The saturation field of the spin-1 XXZ J₁–J₂ chain with single-ion anisotropy and biquadratic exchange

Each site n ∈ ℤ has a spin Sₙ of length 1 (ħ = 1), and

H = H₀ − h Sᶻ_total, with H₀ = Σₙ [SˣₙSˣₙ₊₁ + SʸₙSʸₙ₊₁ + 1.5 SᶻₙSᶻₙ₊₁ − 1.5 (SˣₙSˣₙ₊₂ + SʸₙSʸₙ₊₂) − 2.25 SᶻₙSᶻₙ₊₂ + 0.25 (Sᶻₙ)² − (Sₙ·Sₙ₊₁)²].

Bracket h_sat, the least h at which the polarized state is a ground state.

Bounds and percentage ranges are rounded outwards (lower ends down, upper ends up). Excesses come from the printed numbers.

The polarized state has ⟨H₀⟩ = 1.5 × 1 − 2.25 × 1 + 0.25 × 1 − 1 = −1.5 per site. A magnon (one spin lowered by a step) of momentum k costs h + T(k), with T(k) = 1.25 + 2 cos k − 3 cos 2k.

With u = cos k, h + T = h − 6u² + 2u + 4.25. This is h + 0.25 at k = 0 and h − 3.75 at k = π. Over all k, the largest root in h occurs at k = π. Below it a magnon lowers the energy, so h_sat ≥ h₁ = 3.75, where h + T = −6(u + 1)(u − 4/3).

N magnons that change H₀ by E prove h_sat ≥ −E/N. A site named twice is lowered twice. On Bloch sums of the magnon pairs S₁S₁, S₁S₂, S₁S₃ and S₁S₄ with momentum 0, H₀ changes by [[−1, 4, −3, 0], [4, 0, 2, −3], [−3, 2, 0.25, 2], [0, −3, 2, 2.5]], with lowest level at most −7.2071, so h_sat ≥ 3.6035, not yet above h₁. Each row below limits the span from the first magnon to the last, in sites, which cramps the larger N.

N | greatest span | states | momentum | mean span | h_sat ≥ | above h₁?
2 | 48 | 49 | 0 | 2.5 | 4.0509 | yes
3 | 24 | 324 | π | 5.1 | 4.1465 | yes
4 | 12 | 430 | 0 | 5.9 | 4.2011 | yes
5 | 8 | 378 | π | 5.6 | 4.0427 | yes
6 | 6 | 216 | 0 | 4.9 | 3.5622 | no

The four magnons favour S₁S₁S₃S₃ (2.6%), S₁S₃S₃S₅ (2.4%) and S₁S₁S₃S₅ (2.3%), with the rest spread over other configurations. A matrix-product state of bond dimension 16 has ⟨H₀⟩ ≤ −4.11212 and ⟨Sᶻ⟩ ≥ 0.41990 per site, which gives h_sat ≥ (−1.5 + 4.11212)/(1 − 0.41990) ≥ 4.5028.

From above, H is the sum of the translates of

K = (1/2) (Sˣ₁Sˣ₂ + Sʸ₁Sʸ₂ + Sˣ₂Sˣ₃ + Sʸ₂Sʸ₃) + (3/4) (Sᶻ₁Sᶻ₂ + Sᶻ₂Sᶻ₃) − (3/2) (Sˣ₁Sˣ₃ + Sʸ₁Sʸ₃) − (9/4) Sᶻ₁Sᶻ₃ + (1/12) [(Sᶻ₁)² + (Sᶻ₂)² + (Sᶻ₃)²] − (1/2) [(S₁·S₂)² + (S₂·S₃)²] − h[(1/3) (Sᶻ₁ + Sᶻ₂ + Sᶻ₃)],

whose polarized state lies below all its states with 1, 2, 3 and 4 magnons beyond h ≈ 5.592, 7.2822, 4.229 and 3.641 respectively (no larger number needs more than the highest of these), so h_sat ≤ 7.283. Longer runs of sites, and added terms that cancel between translates, give these upper bounds:

cluster | equal shares | best terms added | excess over 4.5028 | time
S₁S₂S₃ | 7.283 | 5.007 | 11% | 0.09 s
S₁…S₄ | 5.215 | 4.783 | 6.2% | 0.1 s
S₁…S₅ | 5.731 | 4.623 | 2.7% | 0.4 s

So 4.5028 ≤ h_sat ≤ 4.623, which exceeds h₁ by 20.0 to 23.3%. The lower bound comes from the matrix-product state, and the upper from the row S₁…S₅, by separate certificates that are not printed.

With coupling g on (Sₙ·Sₙ₊₁)², and 2, 3 and 4 magnons kept within spans of only 32, 16 and 10 sites, which can understate or hide their binding:

g | h₁ | reached at | from 2 to 4 magnons | best upper bound on S₁…S₅
−0.25 | 3.75 | k = π | not needed | 3.7501
−0.5 | 3.75 | k = π | 3.7616 (N = 2) | 3.8967
−1.5 | 3.75 | k = π | 4.8926 (N = 4) | 5.4731
−2 | 3.75 | k = π | 5.7543 (N = 4) | 6.4042
−3 | 3.75 | k = π | 7.7670 (N = 4) | 8.4236